Quantum Max Cut on a bipartite graph with 11 vertices and 17 edges

On 11 qubits, hᵢⱼ = (1 − SWAPᵢⱼ)/2 projects on a singlet. Bound the top eigenvalue λ of Σ hᵢⱼ over the 17 edges 1–2, 2–3, 2–5, 2–8, 2–10, 3–4, 3–6, 3–7, 4–5, 5–6, 5–7, 7–8, 7–10, 8–9, 8–11, 9–10, 10–11.

Bounds are rounded outwards (lower ones down, upper ones up). Percentages come from the printed bounds, and the share of λ that the cut achieves is rounded down.

Any state's score bounds λ from below. A maximum cut, {1,3,5,8,10} | {2,4,6,7,9,11}, takes every edge, and scores 17/2 as a product state. Singlets on the matching 1–2, 3–7, 5–6, 8–11, 9–10 leave 1/4 on the other edges, and score 5 + 12/4 = 8.

From above, a star of d edges has Σh ≤ (d+1)/2, so the positive parts of 2⟨h⟩ − 1 form a fractional matching. Its dual, yᵢ + yⱼ ≥ 1 with y = 1 on {2,3,5,8,10} (0 elsewhere), gives λ ≤ (17 + 5)/2 = 11.

Squares of Hermitian operators are nonnegative, and expand by h² = h and {hᵢⱼ, hᵢₖ} = (hᵢⱼ + hᵢₖ − hⱼₖ)/2. Images are under the 32 symmetries generated by (9 11), (8 10), (4 6), (3 5) and (3 8)(4 9)(5 10)(6 11).
  (8 − 5h₁,₂ − 2(h₂,₃ + h₂,₅ + h₂,₈ + h₂,₁₀))² = 64 − 35h₁,₂ − 17(h₂,₃ + h₂,₅ + h₂,₈ + h₂,₁₀) − 5(h₁,₃ + h₁,₅ + h₁,₈ + h₁,₁₀) − 2(h₃,₅ + h₃,₈ + h₃,₁₀ + h₅,₈ + h₅,₁₀ + h₈,₁₀), weight 16
  (9 − 2h₂,₃ − 4(h₃,₄ + h₃,₆ + h₃,₇))² = 81 − 20h₂,₃ − 36(h₃,₄ + h₃,₆ + h₃,₇) − 4(h₂,₄ + h₂,₆ + h₂,₇) − 8(h₄,₆ + h₄,₇ + h₆,₇), weight 17, 4 images
The weighted sum is ≥ 0, with constant 16×64 + 4×17×81 = 6532. Dropping non-edges, each coefficient of −h should reach 612:
  1–2: 16×35 = 560, short by 52
  2–3, 2–5, 2–8, 2–10: 16×17 + 17×20 = 612
  8 edges like 3–4: 17×36 = 612
  3–7, 5–7, 7–8, 7–10: 17×36 = 612
Since h ≤ 1, λ ≤ (6532 + 52)/612 < 10.7582.

Diagonalization certifies 10.47876 ≤ λ ≤ 10.47877. Measured from the lower end, the stars are 5.0% off and these squares 2.7%. At level k of a hierarchy, a semidefinite program finds the best sum of squares of degree-k polynomials in Paulis or swaps:
  Pauli level 1 (15 moments): λ ≤ 17.0001, 62% off
  swap level 1 (140 moments): λ ≤ 10.5336, 0.52% off
  Pauli level 2 (140 moments, 0.2 s): λ ≤ 10.5120, 0.32% off
  swap level 1 plus products of two edges (298 moments, 0.4 s): λ ≤ 10.47912, 0.0034% off

Uncertified ⟨h⟩ at swap level 1 (in brackets, the top eigenstate), for one edge of each symmetry class: 0.76 (0.74) on 1–2, 0.53 (0.53) on 2–3, 0.66 (0.66) on 3–4, 0.59 (0.58) on 3–7. The relaxation puts 17.503 on the 55 pairs within {1…11}, where a total spin ≥ 1/2 allows (11 − 1)(11 + 3)/8 = 17.5. That constraint alone gains almost nothing.

Total spin 11/2 scores 0. For each lower total spin S, the top eigenvalue, and its bound from swap level 1 with ⟨hS²⟩ = S(S+1)⟨h⟩ imposed:
  S = 9/2, irrep [10,1], dimension 11 − 1 = 10: x/2 ≈ 3.767, where x⁴ − 16x³ + 84x² − 164x + 88 = 0; bound 3.768
  S = 7/2, irrep [9,2], dimension 55 − 11 = 44: 6.581; bound 6.688
  S = 5/2, irrep [8,3], dimension 165 − 55 = 110: 8.607; bound 8.804
  S = 3/2, irrep [7,4], dimension 330 − 165 = 165: 10.008; bound 10.120
  S = 1/2, irrep [6,5], dimension 462 − 330 = 132: 10.479; bound 10.532
Only S = 1/2 has a bound reaching λ.

By the printed squares alone, the cut achieves 8.5/10.7582 ≥ 79.0% of λ.